Two charged anyons with statistics parameter 2/3 in a trap, between two solvable couplings

Two anyons in a plane gain the phase exp(iπα), α = 2/3, on exchange, and their wavefunction vanishes at contact. They have H = ½(p₁² + p₂² + r₁² + r₂²) + V in oscillator units, with V = 7/r at distance r. E is the lowest level with relative angular momentum −2 + α and an unexcited centre of mass.

Bounds are rounded outwards (lower ones down, upper ones up), and λ's fraction of the way between the solvable couplings is rounded down. Relative errors come from the printed numbers.

Write the state as f(r) times the free r^(4/3) exp(−r²/4). On f, H = 10/3 + K + V, and means ⟨…⟩ have the weight r^(11/3) exp(−r²/2). Here Krᵏ = k rᵏ − k(k + 8/3) rᵏ⁻². With V = λ/r and ε = E − 10/3, f = Σcₖrᵏ needs k(k + 8/3)cₖ = λcₖ₋₁ + (k − 2 − ε)cₖ₋₂, with c₀ = 1.

To end at degree 3 the series needs ε = 3, and then c₁ = (3/11)λ, c₂ = −9/28 + (9/308)λ², c₃ = −(267/5236)λ + (9/5236)λ³ and c₄ = 27/2240 − (9/2992)λ² + (27/418880)λ⁴. The largest zero of c₄, λ² = 70/3 + √(3217/9), λ ≈ 6.499195, gives the nodeless ground state f ≈ 1 + 1.773r + 0.9128r² + 0.1405r³.

To end at degree 4 the series needs ε = 4, and then c₁ = (3/11)λ, c₂ = −3/7 + (9/308)λ², c₃ = −(96/1309)λ + (9/5236)λ³, c₄ = 9/280 − (207/41888)λ² + (27/418880)λ⁴ and c₅ = (2367/860200)λ − (837/4817120)λ³ + (81/48171200)λ⁵. The largest zero of c₅, λ² = 155/3 + √1033, λ ≈ 9.154615, gives likewise f ≈ 1 + 2.497r + 2.020r² + 0.6474r³ + 0.07071r⁴.

ε(λ) is concave, being a minimum of linear functions, and λ = 7 lies at least 0.18859 of the way from 6.499195 to 9.154615, so ε ≥ 3 + 0.18859 ≥ 3.1885. The two exact states, used as trial states, give the tangents 3 + 0.500805 × 0.393997 ≤ 3.1974 and 4 − 2.154615 × 0.360931 ≤ 3.2224, whose slopes are their means of 1/r. The chord can be rescaled. Give the first problem 0.82 of the relative kinetic energy and 0.764 of the trap, and the second the rest. They use 6.499195(0.82³ × 0.764)^¼ + 9.154615(0.18³ × 0.236)^¼ ≈ 6.9992 of λ, so ε ≥ (16/3)√(0.82 × 0.764) + (19/3)√(0.18 × 0.236) − 7/3 ≥ 3.1933.

At λ = 7 itself, take ε = 3.181, the best from a scan, and stop at degree 4, working with exact coefficients and rounding only for display:
f ≈ 1 + (21/11)r + 1.0910r² + 0.20431r³ + 0.0053135r⁴
(K + V − 3.181)f ≈ 0.0002149r³ + 0.004352r⁴.
Both are positive, so Barta gives ε ≥ 3.181.
With 3.251 and degree 3:
f ≈ 1 + (21/11)r + 1.0835r² + 0.19336r³
(K + V − 3.251)f ≈ −0.001937r² − 0.04853r³.
Their signs differ everywhere, so the mean energy is lower and ε ≤ 3.251.

⟨Krᵏ⟩ = 0 and ⟨r⟩ = μ = √2 Γ(17/6)/Γ(7/3) ≈ 2.048363 give ⟨r²⟩ = 14/3, ⟨r³⟩ = (17/3)μ, ⟨r⁴⟩ = 280/9, ⟨r⁵⟩ = (391/9)μ, ⟨r⁶⟩ = 7280/27, ⟨r⁷⟩ = (11339/27)μ and ⟨r⁸⟩ = 232960/81. So Barta's unrounded f has ⟨f²⟩ ≈ 208.54, mean 3.181 + 0.014553998 and variance 5.7134×10⁻⁵. The series ends at degree 5 with one change of sign at λ ≈ 6.953, where the second level is therefore at least 5, and it rises with λ, so Temple subtracts 5.7134×10⁻⁵/(5 − 3.195553998).

Against the estimate ε ≈ 3.19552265 from 14 powers:
method | ε | relative error
chord | ≥ 3.1885 | 0.22%
rescaled chord | ≥ 3.1933 | 0.070%
series of degree 4 | ≥ 3.181 | 0.45%
Temple | ≥ 3.19552233 | 1.0×10⁻⁵%
better tangent | ≤ 3.1974 | 0.059%
series of degree 3 | ≤ 3.251 | 1.7%
mean of Barta's f | ≤ 3.195554 | 0.00098%
Hence 6.52885566 ≤ E ≤ 6.528888.